Two-orbital bosons with pair exchange on the triangular lattice at filling 1

Each site of the infinite triangular lattice holds any number of bosons a and b, with n = n_a + n_b. A site has 6 neighbours.
H = −Σ_⟨ij⟩ K_ij + Σ u_i, with K_ij = a_i†a_j + b_i†b_j + h.c. and u = 18n(n − 1) − 3(a†² + b†²)(a² + b²).
Bound e, the lowest energy per site at mean density ⟨n⟩ = 1.

Bounds and percentage ranges are rounded outwards (lower ends down, upper ends up). Gaps and other percentages come from the printed numbers.

Anderson's bound writes H as a sum of overlapping cluster Hamiltonians h, each at least its lowest level. A chemical potential handles the density: replacing u by v = u − 1.1n shifts e by −1.1. Each h conserves N = Σ n, so small N can be diagonalized (levels at or near the minimum are rounded down, to certified floors). For the tail of large N, h is bounded by a sum of one-site floors, since ±K_ij ≤ n_i + n_j, and (a†² + b†²)(a² + b²) ≤ n² gives u ≥ −18n + 15n².
A bond has h = −K₁₂ + (1/6)(v₁ + v₂). On |b, b⟩, |a, b⟩, |a, a⟩, |b², 0⟩, |ab, 0⟩, |a², 0⟩ (symmetrized) it is [−11/30, 0, 0, −2, 0, 0; 0, −11/30, 0, 0, −2, 0; 0, 0, −11/30, 0, 0, −2; −2, 0, 0, 139/30, 0, −1; 0, −2, 0, 0, 169/30, 0; 0, 0, −2, −1, 0, 139/30]. For N = 0…2 the lowest levels are 0, −1.183, −1.1951. For whole n the floor is 2.5n² − (251/60)n ≥ 3n − 281/60 on each end, so h ≥ 3N − 281/30, which is at least −0.3667 from N = 3 on. So e ≥ 1.1 + 3 × (−1.1951) ≥ −2.486.

For the star of bonds around a site, let h be 0.67u − 7.22n at the centre, plus the mean of 0.33u − 1.61n − 3K over its 6 neighbours. For N = 0…10 the lowest levels are 0, −7.429, −8.177, −8.715, −9.172, −9.487, −9.682, −9.6853, −9.148, −8.378, −7.458, and none is below −6.354 from there to N = 14. For whole n the floor is 10.05n² − 22.28n ≥ 2n − 14.23 on the centre and 0.825n² − (211/120)n ≥ 2n − 253/60 on each of 6 tips, so h ≥ 2N − 39.53, which is at least −9.53 from N = 15 on. The stars add up to H with u replaced by u − 8.83n, so e ≥ 8.83 − 9.6853 ≥ −0.856.

Trial states bound e from above. The best Gutzwiller product of one-site states that was found has probabilities P(0), P(1), … ≈ 0.056, 0.889, 0.055, <0.001, … with a condensate amplitude of 0.53. From its unrounded amplitudes, on-site energy 1.5034 and hopping −1.6869 give e ≤ −0.183. Products of clusters of 2 sites, holding 1/6 of the bonds, give −0.222. Those of 3 sites, holding 1/3 of the bonds, give −0.271. A pair gas starts from n = 1 everywhere, each site in its lowest state, with energy 0. Exciting a bond to the normalized first-order correction to its two sites costs Δ = 360/13, with matrix element τ = 1.9612. Let ψ be the square root of a distribution that excites disjoint bonds with weight y² each, y = 0.067. As ψ ≥ 0 and no off-diagonal element of H is positive, other hops can be dropped, and a bond that is excited with probability w adds at most w(Δ − 2τ/y). The monomer–dimer recursion gives w ≥ 0.0042795. With 3 bonds per site that adds at most −0.3960, so e ≤ −0.396.

In the table, a cluster's bonds first have equal weights within a class, each with its share of its ends. Then each u, n and bond gets its own weight. The chemical potential is optimized for every entry. Sectors up to the listed N are certified one by one, on symmetric states, which hold the lowest level by Perron–Frobenius. Gaps from the reweighted bounds to −0.396 are relative to T = 0.752, the size of the retained hopping energy in the pair gas.
clusters | sites | N ≤ | states in the largest sector | e ≥ (equal) | e ≥ (reweighted) | gap | seconds
bonds | 2 | 18 | 670 | −2.486 | −2.486 | 278% | 0.4
pairs of adjacent bonds | 3 | 6 | 246 | −1.729 | −1.632 | 164% | 0.3
triangles | 3 | 6 | 93 | −1.611 | −1.611 | 162% | 0.07
two triangles on one bond | 4 | 8 | 1859 | −1.346 | −1.307 | 121% | 0.7
stars | 7 | 15 | 150658 | −0.928 | −0.856 | 61% | 110

Once averaged over the lattice's symmetries, a state has the same ⟨n⟩, ⟨u⟩ and ⟨K⟩ throughout each class, and reweighting exploits that. The optimum of the equally weighted stars has these uncertified averages:
part | averages | its best share of the class's u or K
α: 1 site of degree 6 | ⟨n⟩ = 1.00, ⟨u⟩ = 1.67 | 0.67
β: 6 sites of degree 1 | ⟨n⟩ = 1.00, ⟨u⟩ = 0.90 | 0.33
6 bonds α–β | ⟨K⟩ = 0.74 | 1.00
After reweighting, ⟨u⟩ = 1.40 on sites and ⟨K⟩ = 0.75 on bonds. Leaving the weights of n or of u unoptimized gives −0.876 or −0.928. With all weights free, also making equivalent sites agree on every P(n) up to n = 4 gives −0.853. At the reweighted optimum (−0.856) the 7-site cluster has N = 7. Thus −0.853 ≤ e ≤ −0.396, and the Gutzwiller bound is too high by 28% to 90% of T.

With the hopping scaled by s, using reweighted two triangles on one bond:
s | e ≥ | Gutzwiller e ≤
1/4 | −0.063 | 0.000
1/2 | −0.280 | 0.000
3/4 | −0.689 | 0.000
5/4 | −2.116 | −0.766
3/2 | −3.078 | −1.574
2 | −5.311 | −3.570
As e is concave in s, the true hopping energy at s = 1 is at least (−5.311 + 0.396)/1 = −4.915 and at most (−0.396 + 0.063)/0.75 = −0.444.